Counting the levels of NHe⁸⁺ under −2 at R = 1

An electron in ℝ³ has H = −½Δ − 7/r_A − 2/r_B in atomic units, with A and B fixed 1 apart. How many states, not counting spin, lie below E = −2?

Intervals for energies are rounded outwards (lower ends down, upper ends up). The percentage comes from the printed numbers.

The united atom, of charge 9, has n < 9/2 there, or 1 + 4 + 9 + 16 = 30 states. The classical phase space holds 29.3. None of this is a proof.

With ξ = r_A+r_B, η = r_B−r_A and axial angular momentum ±m, 2r_Ar_B(H + 2) splits into
X = −∂(ξ²−1)∂ + m²/(ξ²−1) + (ξ²−1) − 9ξ and Y = −∂(1−η²)∂ + m²/(1−η²) + (1−η²) − 5η.
Its positive prefactor keeps the number of negative directions, so each pair of eigenvalues with αᵢ + βⱼ < 0 is one level under −2, whose united-atom name has l = j+m and n = i+l+1. On Laguerre and Legendre series X and Y are diagonal plus squares. Dropping all squares gives αᵢ ≥ 2(2i+m+1) − m²/4 − 24.75 and βⱼ ≥ l(l+1) − 5. Keeping the squares among the first N and L coefficients raises these floors, and setting the other coefficients to zero gives ceilings. That brackets the number of levels at each m:
N | L | m=0 | m=1 | m=2 | m=3 | m≥4 | states | time
0 | 0 | 0–26 | 0–17 | 0–11 | 0–4 | 0–1 | 0–92 | 1 ms
2 | 3 | 5–23 | 5–12 | 3–6 | 1 | 0 | 23–61 | 6 ms
3 | 5 | 9–16 | 6–9 | 3–4 | 1 | 0 | 29–44 | 8 ms
4 | 7 | 10–14 | 6–7 | 3 | 1 | 0 | 30–36 | 9 ms
5 | 9 | 10–12 | 6 | 3 | 1 | 0 | 30–32 | 10 ms
6 | 12 | 10–11 | 6 | 3 | 1 | 0 | 30–31 | 10 ms
8 | 16 | 10 | 6 | 3 | 1 | 0 | 30 | 20 ms

Here are the eigenvalues, each certified to a unit in its last place, and the last β with which each α has a negative sum. All of them grow with m, so the first empty m ends the list.
m = 0: α = −16.9, −10.6, −5.7, 0.9, 9.4, …; β = −1.9, 3.3, 7.1, 12.8, 20.7, …. −16.9 pairs up to 12.8 (1sσ to 4fσ); −10.6 pairs up to 7.1 (2sσ to 4dσ); −5.7 pairs up to 3.3 (3sσ, 4pσ); 0.9 pairs up to −1.9 (4sσ).
m = 1: α = −16.8, −9.9, −3.4, 4.5, …; β = 1.6, 6.8, 12.7, 20.7, …. −16.8 pairs up to 12.7 (2pπ to 4fπ); −9.9 pairs up to 6.8 (3pπ, 4dπ); −3.4 pairs up to 1.6 (4pπ).
m = 2: α = −16.5, −8.8, −1.1, …; β = 6.3, 12.7, 20.7, …. −16.5 pairs up to 12.7 (3dδ, 4fδ); −8.8 pairs up to 6.3 (4dδ).
m = 3: α = −16.0, −7.6, …; β = 12.5, 20.7, …. −16.0 pairs up to 12.5 (4fφ).
m = 4: α = −15.4, …; β = 20.7, …. No sum is negative.
That makes exactly 10 + 2×(6 + 3 + 1) = 30 states.

The last level in is 4sσ, in [−2.13, −2.12], and the first out is 5dσ, in [−1.79, −1.78]. Phase space was 2.3% too low.

At R = 2, X's last terms become 4(ξ²−1) − 18ξ, and Y's 4(1−η²) − 10η.
m = 0: α = −20.6, −14.6, −6.2, 5.0, …; β = −4.7, 4.5, 10.1, 15.0, 22.6, …. −20.6 pairs up to 15.0 (1sσ to 4fσ); −14.6 pairs up to 10.1 (2sσ to 4dσ); −6.2 pairs up to 4.5 (3sσ, 4pσ).
m = 1: α = −19.7, −11.6, −1.4, 11.0, …; β = 0.8, 8.8, 15.0, 22.6, …. −19.7 pairs up to 15.0 (2pπ to 4fπ); −11.6 pairs up to 8.8 (3pπ, 4dπ); −1.4 pairs up to 0.8 (4pπ).
m = 2: α = −18.4, −8.5, 3.2, …; β = 6.9, 14.7, 22.7, …. −18.4 pairs up to 14.7 (3dδ, 4fδ); −8.5 pairs up to 6.9 (4dδ).
m = 3: α = −16.7, −5.4, …; β = 14.0, 22.7, …. −16.7 pairs up to 14.0 (4fφ).
m = 4: α = −14.8, …; β = 22.6, …. No sum is negative.
That makes exactly 9 + 2×(6 + 3 + 1) = 29 states. From R = 1, the list loses 4sσ.

At R = 4, X's last terms become 16(ξ²−1) − 36ξ, and Y's 16(1−η²) − 20η.
m = 0: α = −32.6, −21.0, −4.9, 14.4, …; β = −10.6, 6.6, 19.3, 23.8, 30.4, 39.7, …. −32.6 pairs up to 30.4 (1sσ to 5gσ); −21.0 pairs up to 19.3 (2sσ to 4dσ); −4.9 pairs up to −10.6 (3sσ).
m = 1: α = −28.29, −14.00, 3.86, …; β = −1.10, 14.25, 24.27, 30.63, …. −28.29 pairs up to 24.27 (2pπ to 4fπ); −14.00 pairs up to −1.10 (3pπ).
m = 2: α = −23.5, −7.0, …; β = 8.7, 22.2, 31.3, …. −23.5 pairs up to 22.2 (3dδ, 4fδ).
m = 3: α = −18.4, …; β = 18.8, …. No sum is negative.
That makes exactly 9 + 2×(4 + 2) = 21 states. From R = 1, the list gains 5gσ but loses 4fφ, 4dδ, 4dπ, 4pπ, 4pσ and 4sσ.